Three electrons in a lattice of three wells, in one dimension

Three electrons (ħ = m = 1) move in the continuum between hard walls at x = ±6, in the potential v(x) = −0.25 cos(πx/2). They have the softened Coulomb repulsion w(r) = 1/√(r² + 0.25). E is the lowest doublet, and E′ the lowest quartet.

Bounds, including those on w, one-electron levels and Onsager's cost, are rounded outwards (lower ones down, upper ones up). Gaps come from the printed numbers.

The lowest one-electron levels are:
orbital | free wavenumber | energy to first order in v | certified at least
1 | (1/12)π | 0.034 + 0 | 0.006
2 | (1/6)π | 0.137 + 0 | 0.094
3 | (1/4)π | 0.308 − 0.125 | 0.177
4 | (1/3)π | 0.548 + 0 | 0.577
5 | (5/12)π | 0.857 + 0 | 0.870
Dropping w gives E ≥ 2 × 0.006 + 0.094 = 0.106, and w ≥ w(12) ≥ 0.083 for each of three pairs raises that to 0.355.

Onsager: w is positive definite, so the three electrons with countercharges 0.6, 0.7 and 0.6 at −4, 0 and 4 have energy ≥ 0, self-terms included. In place of their repulsion, v gains 0.6w(|x + 4|) + 0.7w(|x|) + 0.6w(|x − 4|), at a cost of ½(3 + 0.6² + 0.7² + 0.6²)w(0) + 0.84w(4) + 0.36w(8) ≤ 4.464. The new levels give E ≥ 2 × 1.029 + 1.084 − 4.464 = −1.322, worse than dropping w.

A preliminary trial state gives E ≤ 0.99. Bazley's inequality w ≥ P[P(w + c)⁻¹P]⁻¹P − c holds for any projection P and shift c > 0. If P keeps the orbital products with energy under the cutoff 0.99 + 3c, all others stay at or above 0.99, and a finite matrix gives the bound. Projected singly, the pairs in the orbitals (1,1,2), even or odd under exchange, would trade means for harmonic means:
pair | number | ⟨w⟩ | 1/⟨1/(w + 0.02)⟩ − 0.02
(1,1) even | 1 | 0.671 | 0.391
(1,2) odd | 1.5 | 0.442 − 0.199 ≈ 0.243 | 0.203
(1,2) even | 0.5 | 0.442 + 0.199 ≈ 0.641 | 0.398
First order is about 0.106 + 0.671 + 1.5 × 0.243 + 0.5 × 0.641 ≈ 1.462. The cutoff 1.05 keeps 20 doublets and gives 0.982. The best trial state's main configurations in the first eight orbitals have these uncertified weights.
orbitals | energy | in that matrix's lowest state | in the best trial state
(1,1,2) | 2 × 0.006 + 0.094 = 0.106 | 0.4769 | 0.4579
(1,2,3) | 0.006 + 0.094 + 0.177 = 0.277 | 0.2961 | 0.2948
(2,3,3) | 0.094 + 2 × 0.177 = 0.448 | 0.1689 | 0.1795
(1,1,4) | 2 × 0.006 + 0.577 = 0.589 | 0.0216 | 0.0209
(1,3,4) | 0.006 + 0.177 + 0.577 = 0.760 | 0.0171 | 0.0174
(1,2,5) | 0.006 + 0.094 + 0.870 = 0.970 | 0.0115 | 0.0124
(3,3,4) | 2 × 0.177 + 0.577 = 0.931 | 0.0070 | 0.0082
all others | – | 0.0009 | 0.0089

Rayleigh–Ritz gives upper bounds, and gaps are relative to w's effect, 0.883.
c | cutoff | states | lower | upper | gap | time
0.02 | 1.05 | 20 | 0.982 | 1.002 | 2.3% | 50 ms
0.3 | 1.89 | 54 | 0.9875 | 0.9894 | 0.22% | 60 ms
1 | 3.99 | 175 | 0.98846 | 0.98885 | 0.044% | 90 ms
2 | 6.99 | 431 | 0.988659 | 0.988760 | 0.011% | 0.19 s
5 | 15.99 | 1579 | 0.988724 | 0.988735 | 0.0012% | 2.7 s
At the fixed cutoff 6.99, c = 0.1 gives 0.988476, c = 1 gives 0.988611, c = 2 gives 0.988659 and c = 2.2 gives only the omitted states' 6.99 − 3 × 2.2 = 0.39. Altogether 0.988724 ≤ E ≤ 0.988735.

The same method encloses the other state.
state | bound without w | main orbitals and weight | lower | upper | minus E
lowest quartet | 0.277 | (1,2,3), 95% | 1.0033984 | 1.0034015 | [0.0146634, 0.0146775]

Other repulsions give:
w | E | E′ − E
0.1/√(r² + 0.25) | [0.23342, 0.23345] | [0.12121, 0.12125]
0.25/√(r² + 0.25) | [0.39121, 0.39127] | [0.07553, 0.07560]
0.5/√(r² + 0.25) | [0.60997, 0.61017] | [0.03942, 0.03963]
1.5/√(r² + 0.25) | [1.33890, 1.33896] | [0.00662, 0.00670]